Bosons with three-body repulsion on the honeycomb lattice at fixed chemical potential: moment bootstrap

Each site of the infinite honeycomb lattice holds any number of bosons, n = b†b. A site has 3 neighbours.
H = −Σ_⟨ij⟩ (b_i†b_j + h.c.) + 15 Σ n_i(n_i − 1) + 5 Σ n_i(n_i − 1)(n_i − 2) − 30 Σ n_i.
Bound e, the lowest energy per site over all particle numbers.

Bounds and proved ranges are rounded outwards (lower ends down, upper ends up). Gaps come from the rounded bounds.

For a first lower bound, dropping (b_i − b_j)†(b_i − b_j) ≥ 0 from every bond leaves 15n(n − 1) + 5n(n − 1)(n − 2) − 33n on each site. For n = 0, 1, 2, … this convex function starts 0, −33, −36, 21, 168, so e ≥ −36.

Trial states give the upper bounds −31.69 from a mean-field product with ⟨n⟩ = 1.51 and |⟨b⟩| = 0.80; −31.80 from a product of clusters of 4 sites.

The bootstrap works with the moments of a large periodic lattice's ground state, which stays a ground state when averaged over the space group, complex conjugation and the global phase. Let 1 be a neighbour of site 0, and average over the choices. Then
e = −30⟨n⟩ + 15⟨b†²b²⟩ + 5⟨b†³b³⟩ − 3⟨b₀†b₁⟩.
Minimizing this under constraints that the ground state obeys gives a lower bound. For any operators O, the matrix ⟨O†O′⟩ is positive (positivity), and ⟨[H, O]⟩ = 0 (stationarity). As no O can lower the energy, the matrix G(O, O′) = ½⟨O†[H, O′] + O′†[H, O]⟩ is positive too (stability). For example,
G(b, b) = 30⟨n⟩ − 30⟨b†²b²⟩ − 15⟨b†³b³⟩ + 3⟨b₀†b₁⟩
G(b†, b†) = −30 + 30⟨n⟩ + 75⟨b†²b²⟩ + 15⟨b†³b³⟩ − 3⟨b₀†b₁⟩
G(n, n) = 3⟨b₀†b₁⟩
G(b², b²) = 30⟨b†²b²⟩ − 90⟨b†³b³⟩ − 30⟨b†⁴b⁴⟩ + 6⟨b₀†²b₀b₁⟩
G(b†b², b†b²) = −120⟨b†³b³⟩ − 105⟨b†⁴b⁴⟩ − 15⟨b†⁵b⁵⟩ + 6⟨b₀†²b₀b₁⟩ + 3⟨b₀†³b₀²b₁⟩
G(b†², b†²) = −60 + 420⟨n⟩ + 870⟨b†²b²⟩ + 330⟨b†³b³⟩ + 30⟨b†⁴b⁴⟩ − 12⟨b₀†b₁⟩ − 6⟨b₀†²b₀b₁⟩
G(b, b†b²) = −60⟨b†³b³⟩ − 15⟨b†⁴b⁴⟩ + 3⟨b₀†²b₀b₁⟩

The first rung is positivity for the operators 1, b₀², b₀³, and b, b† and n on site 0 and its 3 neighbours. Later rungs add stationarity and stability, which grow with the moments in use, and these groups of operators with their adjoints (not counting any that the first rung has):
hops (24 operators): b_i†b_j, n_j on bonds with an end within one step
far (30 operators): b within three steps
two-step (18 operators): b_i†b_k for two-step paths that contain site 0
cubics (104 operators): b_i, n_i b_i, n_i b_j, b_i†b_j² on the hops' bonds
pairs (37 operators): b_i², b_i b_j there
quartics (55 operators): b_i†²b_i², b_i†²b_i b_j, n_i n_j there
integers: ⟨O†(n₀ − m)(n₀ − m − 1)O′⟩ is positive, for m = 0…3 and O of degree 2 or less
Each dual certificate is checked in interval arithmetic. Its residual is controlled by a priori bounds ⟨b†ᵏbᵏ⟩ ≤ 2.1, 2.4, 1.5, 0.30, … for k = 1, 2, …, which follow from G(bᵏ, bᵏ) ≥ 0.

Each row keeps the earlier constraints. Where there was a choice, the first column shows the gap that each candidate would leave, and the best was taken. Gaps to −31.80 are relative to the size of the best trial state's hopping energy, which is 2.01.
gap if added | added | moments | largest matrix | e ≥ | gap | seconds (other candidates excluded)
– | first rung | 7 | 5 | −38.41 | 329% | 0.02
– | stationarity and stability | 13 | 5 | −38.41 | 329% | 0.01
hops 155%, far 329%, two-step 247%, cubics 161%, pairs 329%, quartics 256%, integers 207% | hops | 36 | 29 | −34.91 | 155% | 0.03
far 155%, two-step 142%, cubics 132%, pairs 136%, quartics 101%, integers 155%* | quartics | 368 | 84 | −33.83 | 101% | 0.4
far 101%, two-step 98%, cubics 99%, pairs 100%, integers 37% | integers | 404 | 84 | −32.54 | 37% | 0.9
far 36%, two-step 33%, cubics 27%, pairs 34% | cubics | 517 | 84 | −32.35 | 27% | 1
far 26%, two-step 27%, pairs 26% | pairs | 665 | 84 | −32.32 | 26% | 1
far 25%, two-step 25% | two-step | 1053 | 102 | −32.31 | 25% | 4
– | far | 1087 | 102 | −32.29 | 24% | 3
The last rung has 47 stationarity equations. Its gap is 132%* without quartics, 94% without integers, 42% without stability, 33% without hops, 30% without cubics, 26% without pairs, 25% without two-step, 25% without far and 25% without stationarity. An asterisk means that the solver stalled short of the optimum, and the entry is the best that was certified with those constraints or some of them.

Some optimal moments of the first and last rungs follow. They are uncertified, and quantities at an optimum use their unrounded values. Extremizing a moment on the last rung, with the energy held below the best trial state's, proves a range for it. A dash marks a first-rung moment that isn't in e.
moment | first rung | last rung | proved range
⟨n⟩ | 1.60 | 1.52 | 1.27 to 1.78
⟨b†²b²⟩ | 0.96 | 1.05 | 0.55 to 1.56
⟨b₀†b₁⟩ | 1.60 | 0.83 | 0.61 to 0.95
⟨n₀n₁⟩ | – | 2.23 | 1.55 to 3.09
⟨b†³b³⟩ | 0.00 | 0.02 | −0.01 to 0.12
The density is strictly between 1 and 2, which excludes a Mott insulator of integer filling. In all, −32.29 ≤ e ≤ −31.80.

With stationarity, stability, hops, quartics and integers added, at other chemical potentials:
coefficient of Σ n | e ≥ | trial state's e | ⟨n⟩
−15 | −15.243 | −15.195 | 0.992 to 1.010
−45/2 | −22.80 | −22.69 | 0.99 to 1.17
−75/2 | −45.82 | −45.29 | 1.74 to 2.01
−45 | −60.59 | −60.29 | 1.925 to 2.010